Temple's bound by hand for the lowest S level of charges −3, −1, +9 with masses 5, 1, ∞

Particles 1, 2 and 3 have charges −3, −1, +9 and masses 5, 1, ∞, and move in continuous space. With ħ = 1,
H = p₁²/10 + p₂²/2 − 27/r₁ − 9/r₂ + 3/r₁₂,
where r₁ and r₂ are measured from particle 3.
The S sector has L = 0 and even parity. Its continuum starts at E∞ = −1822.5, the 1s energy of the pair (1, 3). Enclose its lowest level E₁ with a single exponential, relative to the binding energy B = E∞ − E₁.

Bounds are rounded outwards (lower ones down, upper ones up). Gaps and the final percentages come from the printed numbers.

The next level. Removing the positive term 3/r₁₂ lowers the first levels to −1863 (1s1s), −1832.625 (1s2s) and −1827 (1s3s). On 1s1s and 1s2s, r₁₂ has the matrix D ≈ [0.16716, −0.061975; −0.061975, 0.66679], and by Cauchy–Schwarz 1/r₁₂ is at least the operator that is D⁻¹ on them and 0 elsewhere (Bazley's projection). Adding 3D⁻¹ to their energies gives [−1844.413, 1.728; 1.728, −1827.965], with eigenvalues −1844.59 and −1827.79. 1s3s and the higher states stay put, so, rounding down, E₂ ≥ −1827.8. With no level in between, (H − E₁)(H + 1827.8) ≥ 0, which is Temple's E₁ ≥ ⟨H⟩ − σ²/(−1827.8 − ⟨H⟩) for a state with ⟨H⟩ < −1827.8 and variance σ².

An uncorrelated function. Take φ = exp(−135r₁ − 6r₂), with θᵢ the angle at particle i:
Hφ/φ = −1840.5 − 3/r₂ + 3/r₁₂.
Here ⟨1/r₂⟩ = 6 and ⟨1/r₁₂⟩ ≈ 5.9787, so ⟨H⟩ ≈ −1840.500 − 18.000 + 17.936 = −1840.564, which rounds up to −1840.56. Also ⟨1/r₁₂²⟩ ≈ 70.646, ⟨1/r₂²⟩ = 72 and ⟨1/(r₂r₁₂)⟩ = 149040/2209. The covariances of 1/r₂ and 1/r₁₂ are
[36.000, 31.597; 31.597, 34.901].
Weighted by the coefficients in Hφ/φ, the diagonal gives 324.0 + 314.1 and the cross terms −568.7, so σ² ≈ 69.4. Subtracting 69.4/12.76 gives −1846.00 ≤ E₁ ≤ −1840.56.

A correlated function. Take φ = exp(−135r₁ − 6r₂ + 0.15r₁₂):
Hφ/φ = −1840.51350 − 3/r₂ + 2.82/r₁₂ + 4.05 cos θ₁ + 0.9 cos θ₂.
Here ⟨1/r₂⟩ ≈ 5.85051, ⟨1/r₁₂⟩ ≈ 5.82973, ⟨cos θ₁⟩ ≈ 0.0442943 and ⟨cos θ₂⟩ ≈ 0.996621, so ⟨H⟩ ≈ −1840.51350 − 17.55153 + 16.43984 + 0.17939 + 0.89696 = −1840.54884, which rounds up to −1840.54. The covariances of 1/r₂, 1/r₁₂, cos θ₁ and cos θ₂ are
[34.249, 30.133, 0.22321, −0.067858; 30.133, 33.192, −0.0029396, −0.066141; 0.22321, −0.0029396, 0.33291, −4.8994e-4; −0.067858, −0.066141, −4.8994e-4, 4.6685e-4].
Weighted by the coefficients in Hφ/φ, the diagonal gives 308.241 + 263.956 + 5.461 + 0.0004 and the cross terms −515.314, so σ² ≈ 62.3. Subtracting 62.3/12.74 gives −1845.44 ≤ E₁ ≤ −1840.54.

For scale, a separate calculation with 111 Hylleraas terms gives −1840.5724 ≤ E₁ ≤ −1840.5710, whose upper end gives B ≈ 18.1. These are several choices of exp(−αr₁ − βr₂ + γr₁₂), some tuned on a coarse grid:
choice | α, β, γ | E₁ ≤ | σ² | E₁ ≥ | gap/B
hydrogenic | 135, 9, 0 | −1836.20 | 688 | −1918.2 | 4.5
tuned for ⟨H⟩ at γ = 0 | 135, 6, 0 | −1840.56 | 69.4 | −1846.00 | 0.30
tuned for Temple at γ = 0 | 135, 6, 0 | −1840.56 | 69.4 | −1846.00 | 0.30
tuned for ⟨H⟩ | 135, 6, 0 | −1840.56 | 69.4 | −1846.00 | 0.30
tuned for Temple | 135, 6, 0.15 | −1840.54 | 62.3 | −1845.44 | 0.27
exact cusps | 135, 9, 2.5 | −1839.86 | 1510 | −1966 | 7.0

One more term, ψ = (1 + t f) exp(−135r₁ − 6r₂ + 0.15r₁₂), with t chosen for the lower bound:
f | t | E₁ ≤ | σ² | E₁ ≥ | gap/B
r₁r₂ cos θ₃ | 0.36 | −1840.549 | 59.6 | −1845.23 | 0.26
r₂² | 4.2 | −1838.77 | 61.542 | −1844.39 | 0.31
The table leaves out f = r₁₂, r₁₂², (r₁ − r₂)², r₁r₂, r₁, r₂ and (r₁₂ − r₂), each of which removes under 3% of the lower bound's error. For f = r₂², in Lehmann's form, E₁ ≥ −1827.8 + ‖(H + 1827.8)ψ‖²/⟨ψ|H + 1827.8|ψ⟩ ≈ −1827.8 − (224.9 + 29.27t + 1.694t²)/(12.75 + 2.147t + 0.05717t²), which at t = 4.2 is at least −1844.39.

Measured from −1840.5710, that function's upper bound is 10% of B higher and its lower bound 21% lower, against 120% without repulsion. Bazley's small matrix itself gives E₁ ≥ −1844.6, which is 22% lower.